Covering a molecule with small reduced density matrices: 6 electrons in 7 orbitals of the molecule CC(O)F

The molecule C₂H₅FO (SMILES CC(O)F, with its heavy atoms numbered from the left). Bond lengths in Å: C2–O 1.37; C2–H8 1.10. We keep 6 electrons in 7 localized RHF/6-31G orbitals, and freeze the other 28. Filled in the mean field: 1 = σ(C2–O), 2 = σ(C2–H8), 3 = p(O). Empty: 4 = σ*(C2–O), 5 = σ*(C2–H8), 6 = outer p(O), 7 = outer sp(O) + s(H8). Outer orbitals lie beyond the valence shells.

H = Σ h_pq E_pq + ½ Σ (pq|rs)(E_pq E_rs − δ_qr E_ps), where E_pq = a_p†a_q + b_p†b_q, and a and b annihilate up and down electrons. Our bounds are for this finite model, defined by these rounded integrals, with h_pq = h_qp, (pq|rs) = (qp|rs) = (rs|pq) and all others zero. Repulsion integrals under 15 were replaced by their mean field. All energies are in millihartree.
h11 = −3872, h22 = −2830, h33 = −3094, h44 = −2601, h55 = −1926, h66 = −1550, h77 = −1225, h12 = −149, h13 = 8, h14 = 232, h15 = −50, h17 = 289, h23 = 8, h24 = −133, h25 = −274, h27 = 70, h36 = 513, h45 = −48, h47 = −232, h57 = 64, h67 = −8
(11|11) = 822, (11|22) = 405, (11|33) = 637, (11|44) = 706, (11|55) = 405, (11|66) = 540, (11|77) = 504, (22|22) = 708, (22|33) = 292, (22|44) = 445, (22|55) = 644, (22|66) = 276, (22|77) = 352, (33|33) = 753, (33|44) = 554, (33|55) = 291, (33|66) = 636, (33|77) = 476, (44|44) = 676, (44|55) = 446, (44|66) = 484, (44|77) = 459, (55|55) = 636, (55|66) = 274, (55|77) = 343, (66|66) = 576, (66|77) = 430, (77|77) = 410
(13|13) = 57, (14|14) = 181, (16|16) = 17, (17|17) = 56, (24|24) = 25, (25|25) = 161, (27|27) = 22, (34|34) = 25, (36|36) = 147, (37|37) = 18, (45|45) = 25, (46|46) = 19, (47|47) = 67, (57|57) = 15, (67|67) = 25
(11|12) = 16, (11|14) = −88, (11|17) = −105, (11|24) = 37, (11|25) = 94, (11|36) = −151, (11|45) = 15, (11|47) = 119, (22|12) = 17, (22|14) = 85, (22|15) = 25, (22|17) = −20, (22|27) = −70, (22|36) = −19, (22|45) = 18, (22|57) = 35, (33|14) = −165, (33|17) = −72, (33|24) = 29, (33|25) = 43, (33|36) = −192, (33|47) = 116, (44|14) = −22, (44|17) = −96, (44|24) = 25, (44|25) = 112, (44|36) = −130, (44|47) = 77, (55|14) = 87, (55|15) = 19, (55|17) = −23, (55|27) = −61, (55|36) = −21, (55|57) = 35, (66|14) = −130, (66|17) = −59, (66|24) = 23, (66|25) = 38, (66|36) = −144, (66|47) = 94, (77|14) = −73, (77|17) = −44, (77|24) = 19, (77|25) = 21, (77|36) = −79, (77|47) = 64
(12|24) = 16, (13|16) = −18, (13|34) = −29, (13|46) = 27, (13|67) = 31, (14|17) = 51, (14|25) = 40, (14|36) = 90, (14|47) = −89, (15|45) = 17, (16|34) = 17, (17|36) = 61, (17|47) = −44, (24|45) = 21, (25|57) = −26, (34|46) = −18, (34|67) = −15, (36|47) = −66, (46|67) = 15

We want to raise a lower bound on the energy E of the lowest singlet by treating small clusters of orbitals exactly. Which clusters should they be, and how much does it matter that they agree where they overlap? The variational 2-RDM (two-electron reduced density matrix) lower bound, or bootstrap, is a semidefinite program. Its unknowns are the one- and two-body moments (expectation values), and it minimizes ⟨H⟩ under conditions that the true state meets. The moments that it finds, the minimizer, need not be those of any state. They can be taken real, and averaged over spin rotations. We start with the sum rules ⟨N⟩ = 6, ⟨E_pq N⟩ = 6⟨E_pq⟩ and ⟨S²⟩ = 0, and with ⟨O†O⟩ ≥ 0 for every O that removes two electrons (the P condition), adds two (Q) or moves one (G). At each step we try several further conditions, and keep the cheapest that gains at least nine tenths as much as the best.

For orbital 1, say, α1 = a1†a1, β1 = b1†b1, α1′ = 1 − α1, n1 = E11, m1 = 2 − n1, S1 is its spin, and z1, s1 and d1 project on zero, single and double occupation. A configuration lists the number of electrons in each orbital. The upper bound comes from a trial state, here the lowest singlet eigenvector, at −12141.410. Its main configurations, with their weights rounded down, are 2220000 97.7%, 2020200 0.82%, 0222000 0.55%, 1211010 0.29%, 2200020 0.28%, 1210011 0.09%. Numbers are computed in floating point unless they are called proved. Proved bounds are rounded outwards. Unproved energies and gains can be off by 1 in their last digit, as we round them so that they add up. Working uses the printed numbers, an expectation value given without working uses the unrounded moments, and a 0 may be a small number rounded.

Step 1. P, Q and G give −12143.654, which leaves a gap of 2.244. We show a few of the moments, rounded, in units of 10⁻⁵. We mostly pick ones that differ a lot from the trial state's, or that a test below depends on.
moment | meaning | trial state | minimizer
m1n4 | holes in σ(C2–O) times electrons in σ*(C2–O) | 2735 | 3030
m1n7 | holes in σ(C2–O) times electrons in orbital 7 | 217 | 309
m2m3 | holes in σ(C2–H8) times holes in p(O) | 21 | 958
m2n6 | holes in σ(C2–H8) times electrons in outer p(O) | 20 | 828
m3n5 | holes in p(O) times electrons in σ*(C2–H8) | 20 | 849
E41² | a pair from σ(C2–O) to σ*(C2–O) | −14960 | −15555
E63² | a pair from p(O) to outer p(O) | −10679 | −11346
Against the trial state, the minimizer changes the terms of H that move no electrons by +3.16. Among the others, it saves most on moving a pair from σ(C2–O) to σ*(C2–O) (−1.08), then a pair from p(O) to outer p(O) (−0.98), then two electrons from σ(C2–O) and σ(C2–H8) to σ*(C2–O) and σ*(C2–H8) (−0.82).
With K = n4 + n5 + n6 + n7 electrons excited, ⟨K(K − 1)⟩/⟨K⟩ would be 1 for double excitations alone. It is 1.03 in the trial state and 1.76 in the minimizer, whose excitations come in larger bunches.

Erdahl's T1 condition is ⟨O†O + OO†⟩ ≥ 0 for any sum O of products of three annihilators. The three-body terms cancel. T2 is like T1, but for products of a creator followed by two annihilators. The negative eigenvalues of the whole T1 matrix, over spin orbitals, add up to −3421 in those units, with most weight on products of the orbitals 124 (9%), 245 (8%), 134 (6%) and 255 (5%). Those of T2 add up to −17894, led by 1†25 (4%), 2†25 (4%), 5†14 (4%) and 5†25 (3%).

To find the numbered tests, we scan thousands of simple inequalities at the minimizer, and pick a few that it breaks, favouring short ones with a large estimated gain.

(1) An odd number of electrons in σ(C2–O), σ*(C2–O) and orbital 7 leaves a net spin. With Y = m1 − n4 − n7 + 1 and T = S1 + S4 + S7, Y + 2Tz is odd, so its square is at least 1, and averaging over rotations gives 3Y² + 4T² ≥ 3.
⟨Y²⟩ = ⟨1 + 3 m1 − n4 − n7 + 2 z1 + 2 d4 + 2 d7 − 2 m1n4 − 2 m1n7 + 2 n4n7⟩ = 100000 + 3(1801) − 1744 − 213 + 2(663) + 2(695) + 2(51) − 2(3030) − 2(309) + 2(126) = 99838
⟨T²⟩ = ⟨¾ s1 + ¾ s4 + ¾ s7 + 2 S1·S4 + 2 S1·S7 + 2 S4·S7⟩ = ¾(476) + ¾(354) + ¾(110) + 2(−249) + 2(−76) + 2(−7) = 41
⟨3Y² + 4T² − 3⟩ = 3(99838) + 4(41) − 300000 = −322, which is impossible. The trial state gives 337.

(2) This tests the amplitude for moving an electron from σ(C2–O) to σ(C2–H8) with the T1 operators u = a1a4a7 and v = a2a4a7, writing (u,v) for ⟨u†v + vu†⟩.
(u,u) = ⟨α1α4α7 + α1′α4′α7′⟩ = ⟨½ m1 − ¼ m1n4 − ¼ m1n7 + ¼ n4n7 + ⅓ S1·S4 + ⅓ S1·S7 + ⅓ S4·S7⟩ = ½(1801) − ¼(3030) − ¼(309) + ¼(126) + ⅓(−249) + ⅓(−76) + ⅓(−7) ≈ −13.4, which is already impossible
(v,v) = ⟨α2α4α7 + α2′α4′α7′⟩ = ⟨½ m2 − ¼ m2n4 − ¼ m2n7 + ¼ n4n7 + ⅓ S2·S4 + ⅓ S2·S7 + ⅓ S4·S7⟩ = ½(1928) − ¼(913) − ¼(205) + ¼(126) + ⅓(−16) + ⅓(−3) + ⅓(−7) ≈ 707
(u,v) = ⟨−a2†a1 + a2†a1α4 + a2†a1α7⟩ = ⟨−½ E21 + ⅙ E21n4 + ⅙ E21n7 − ⅙ E41E24 − ⅙ E71E27⟩ = −½(267) + ⅙(216) + ⅙(10) − ⅙(−122) − ⅙(7) ≈ −77
For O = 11u + v, (O,O) = 121(−13.4) + 707 + 22(−77) ≈ −2608, which is impossible. The trial state gives 1380.

We can ask that a few orbitals have a positive reduced density matrix, with only the electron numbers and spins that the other orbitals can complete. Its higher moments are new unknowns, shared with any other condition on those orbitals.
A condition's cost is its number of Lagrange multipliers: one for an equation or inequality, and r(r + 1)/2 for each spin block with r rows, which makes 3724 for P, Q and G. Its least eigenvalue is that of its matrix at the current minimizer, in the moments' units, with a row for each distinct product of operators. Its gain is the rise in the bound when we add it and solve again. A density matrix has a row for each allowed state. Higher moments are chosen to make the least eigenvalue as large as possible, even where kept conditions share them.
We rank the small sets of orbitals by an estimate of their gain, and try the leading ones and a few others. Once we have kept two sets of four orbitals, we rank only sets of three, and try a set of four only if a test points to it or it was a runner-up in the last step.
condition | cost | least eigenvalue | gain
density matrix of {1,2,5} | 105 | −14 | 0.365
density matrix of {1,3,7} | 105 | −0.25 | 0.008
density matrix of {1,4,7} | 105 | −2.8 | 0.265
density matrix of {2,4,5} | 105 | −8.6 | 0.216
density matrix of {1,2,4,5} | 902 | −5.0 | 0.615
density matrix of {1,2,4,7} | 902 | −1.8 | 0.578
density matrix of {2,4,5,7} | 902 | −3.3 | 0.576
We keep the density matrix of {1,2,4,5}, and the gap falls to 1.629.

T2′ extends T2 by letting each of its two squares add its own single annihilators, on any of the same orbitals, to O. Braces limit O to some orbitals. Doublet or quartet limits O to that spin. An independent density matrix keeps its higher moments to itself, which matters only if it has two or more orbitals in common with another. Three-positivity is ⟨O†O⟩ ≥ 0 for every O with terms of degree one and three, with the three-body moments as new unknowns.
How much of that density matrix was needed? Each of these follows from it, and is tried in its place.
condition | cost | least eigenvalue | gain | part of its gain
T1 on {1,2,4,5} | 220 | −123 | 0.327 | 53%
quartet T2 on {1,2,4,5} | 300 | −121 | 0.420 | 68%
density matrices of {1,2,4}, {1,2,5}, {1,4,5} and {2,4,5} | 420 | −14 | 0.469 | 76%
independent density matrices of {1,2,4}, {1,2,5}, {1,4,5} and {2,4,5} | 420 | – | 0.441 | 72%
T2′ on {1,2,4,5} | 2928 | −240 | 0.506 | 82%
T1 on {1,2,4,5} plus T2′ on {1,2,4,5} | 3148 | – | 0.506 | 82%
three-positivity on {1,2,4,5} | 5732 | −270 | 0.593 | 96%

Step 2. The unit is now 10⁻⁴.
moment | meaning | trial state | minimizer
m1n4 | holes in σ(C2–O) times electrons in σ*(C2–O) | 274 | 294
m2m3 | holes in σ(C2–H8) times holes in p(O) | 2 | 75
m2n6 | holes in σ(C2–H8) times electrons in outer p(O) | 2 | 67
n4n6 | electrons in σ*(C2–O) times electrons in outer p(O) | 32 | 71
E63² | a pair from p(O) to outer p(O) | −1068 | −1152
⟨K(K − 1)⟩/⟨K⟩ is 1.46, against 1.03 in the trial state.

(3) An odd number of electrons in σ(C2–O), σ*(C2–O) and outer p(O) leaves a net spin. With Y = m1 − n4 + n6 − 1 and T = S1 + S4 + S6, Y + 2Tz is odd, so 3Y² + 4T² ≥ 3.
⟨Y²⟩ = ⟨1 − m1 + 3 n4 − n6 + 2 z1 + 2 d4 + 2 d6 − 2 m1n4 + 2 m1n6 − 2 n4n6⟩ = 10000 − 178 + 3(169) − 106 + 2(66) + 2(65) + 2(34) − 2(294) + 2(51) − 2(71) = 9925
⟨T²⟩ = ⟨¾ s1 + ¾ s4 + ¾ s6 + 2 S1·S4 + 2 S1·S6 + 2 S4·S6⟩ = ¾(46) + ¾(39) + ¾(39) + 2(−26) + 2(5) + 2(−10) = 31
⟨3Y² + 4T² − 3⟩ = 3(9925) + 4(31) − 30000 = −101, which is impossible. The trial state gives 153.

condition | cost | least eigenvalue | gain if independent | gain
density matrix of {1,3,6} | 105 | −0.23 | – | 0.163
density matrix of {1,4,6} | 105 | −0.40 | 0.029 | 0.031
density matrix of {1,4,7} | 105 | −0.29 | 0.194 | 0.215
density matrix of {2,4,7} | 105 | −0.11 | 0.048 | 0.066
density matrix of {1,3,4,6} | 902 | −0.29 | 0.594 | 0.597
density matrix of {1,3,6,7} | 902 | −0.09 | – | 0.582
We keep the density matrix of {1,3,4,6}, and the gap falls to 1.032.

Step 3.
moment | meaning | trial state | minimizer
m1n4 | holes in σ(C2–O) times electrons in σ*(C2–O) | 274 | 286
m2m3 | holes in σ(C2–H8) times holes in p(O) | 2 | 79
m2n6 | holes in σ(C2–H8) times electrons in outer p(O) | 2 | 67
m3n4 | holes in p(O) times electrons in σ*(C2–O) | 40 | 56
E71E63 | electrons from σ(C2–O) to orbital 7 and from p(O) to outer p(O) | −617 | −658
⟨K(K − 1)⟩/⟨K⟩ is 1.41, against 1.03 in the trial state.

The negative eigenvalues of T1 add up to −175, led by 127 (9%), 134 (8%), 245 (6%) and 136 (5%). Those of T2 add up to −814, led by 5†25 (3%), 7†45 (3%), 2†34 (2%) and 4†17 (2%).

(4) This tests the amplitude for moving an electron from σ*(C2–O) to orbital 7 with the T1 operators u = a1a3a4 and v = a1a3a7.
(u,u) = ⟨α1α3α4 + α1′α3′α4′⟩ = ⟨½ n4 + ¼ m1m3 − ¼ m1n4 − ¼ m3n4 + ⅓ S1·S3 + ⅓ S1·S4 + ⅓ S3·S4⟩ = ½(170) + ¼(47) − ¼(286) − ¼(56) + ⅓(−9) + ⅓(−26) + ⅓(6) ≈ 1.6
(v,v) = ⟨α1α3α7 + α1′α3′α7′⟩ = ⟨½ n7 + ¼ m1m3 − ¼ m1n7 − ¼ m3n7 + ⅓ S1·S3 + ⅓ S1·S7 + ⅓ S3·S7⟩ = ½(21) + ¼(47) − ¼(27) − ¼(19) + ⅓(−9) + ⅓(−8) + ⅓(0) ≈ 5.1
(u,v) = ⟨a7†a4 − a7†a4α1′ − a7†a4α3′⟩ = ⟨½ E74 − ⅙ E74m1 − ⅙ E74m3 − ⅙ E71E14 − ⅙ E73E34⟩ = ½(36) − ⅙(61) − ⅙(18) − ⅙(54) − ⅙(3) ≈ −4.7
For O = 3u + 2v, (O,O) = 9(1.6) + 4(5.1) + 12(−4.7) = −21.6, which is impossible. The trial state gives 14.7.

condition | cost | least eigenvalue | gain if independent | gain
density matrix of {1,2,7} | 105 | −0.03 | 0.005 | 0.006
density matrix of {1,4,7} | 105 | −0.22 | 0.144 | 0.170
density matrix of {2,3,5} | 105 | −0.83 | 0.003 | 0.003
density matrix of {2,5,7} | 105 | −0.13 | 0.024 | 0.026
density matrix of {1,3,4,7} | 902 | −0.08 | 0.224 | 0.330
density matrix of {1,3,6,7} | 902 | −0.05 | 0.187 | 0.207
We keep the density matrix of {1,3,4,7}, and the gap falls to 0.702.

Step 4.
moment | meaning | trial state | minimizer
m2m3 | holes in σ(C2–H8) times holes in p(O) | 2 | 84
m2n6 | holes in σ(C2–H8) times electrons in outer p(O) | 2 | 77
m3n5 | holes in p(O) times electrons in σ*(C2–H8) | 2 | 77
E41² | a pair from σ(C2–O) to σ*(C2–O) | −1496 | −1517
E61E73 | electrons from σ(C2–O) to outer p(O) and from p(O) to orbital 7 | 298 | 333
Against the trial state, the minimizer changes the terms of H that move no electrons by +1.64. Among the others, it saves most on moving two electrons from σ(C2–O) and p(O) to outer p(O) and orbital 7 (−0.39), then a pair from σ(C2–O) to σ*(C2–O) (−0.39), then two electrons from σ(C2–O) and p(O) to σ*(C2–O) and outer p(O) (−0.23).
⟨K(K − 1)⟩/⟨K⟩ is 1.43, against 1.03 in the trial state.

condition | cost | least eigenvalue | gain if independent | gain
density matrix of {2,3,5} | 105 | −1.0 | 0.003 | 0.003
density matrix of {2,4,6} | 105 | 0.09 | 0.000 | 0.004
density matrix of {2,5,6} | 105 | −0.80 | 0.002 | 0.002
density matrix of {2,5,7} | 105 | −0.12 | 0.019 | 0.024
density matrix of {1,3,6,7} | 902 | −0.02 | 0.047 | 0.067
We keep the density matrix of {1,3,6,7}, and the gap falls to 0.635.

In one more step we solve with 5 conditions, but the one that we would keep narrows the gap by only 4%. We stop without it.

These four additions cost 3608. Leaving out each addition in turn would lose 0.566, 0.127, 0.190 and 0.067. For comparison, P, Q and G would leave 1.289 with the density matrices of all triples at a cost of 3675, or 0.818 with all of T1 at a cost of 6958, or 0.057 with all of T2′ at a cost of 74781.

For the conditions that we kept, the Lagrange multipliers write H as a constant plus terms with nonnegative expectation values (a sum-of-squares certificate, too long to print). Rounding them and the trial state, checking in exact arithmetic and rounding the result outwards proves −12142.046 ≤ E ≤ −12141.409.
Evaluating the certificate in the trial state shows where the remaining gap is, rounded so as to add up: 0.083 in P, 0.041 in Q, 0.351 in G, 0.086 in the density matrix of {1,2,4,5}, 0.012 in the density matrix of {1,3,4,6}, 0.048 in the density matrix of {1,3,4,7} and 0.014 in the density matrix of {1,3,6,7}.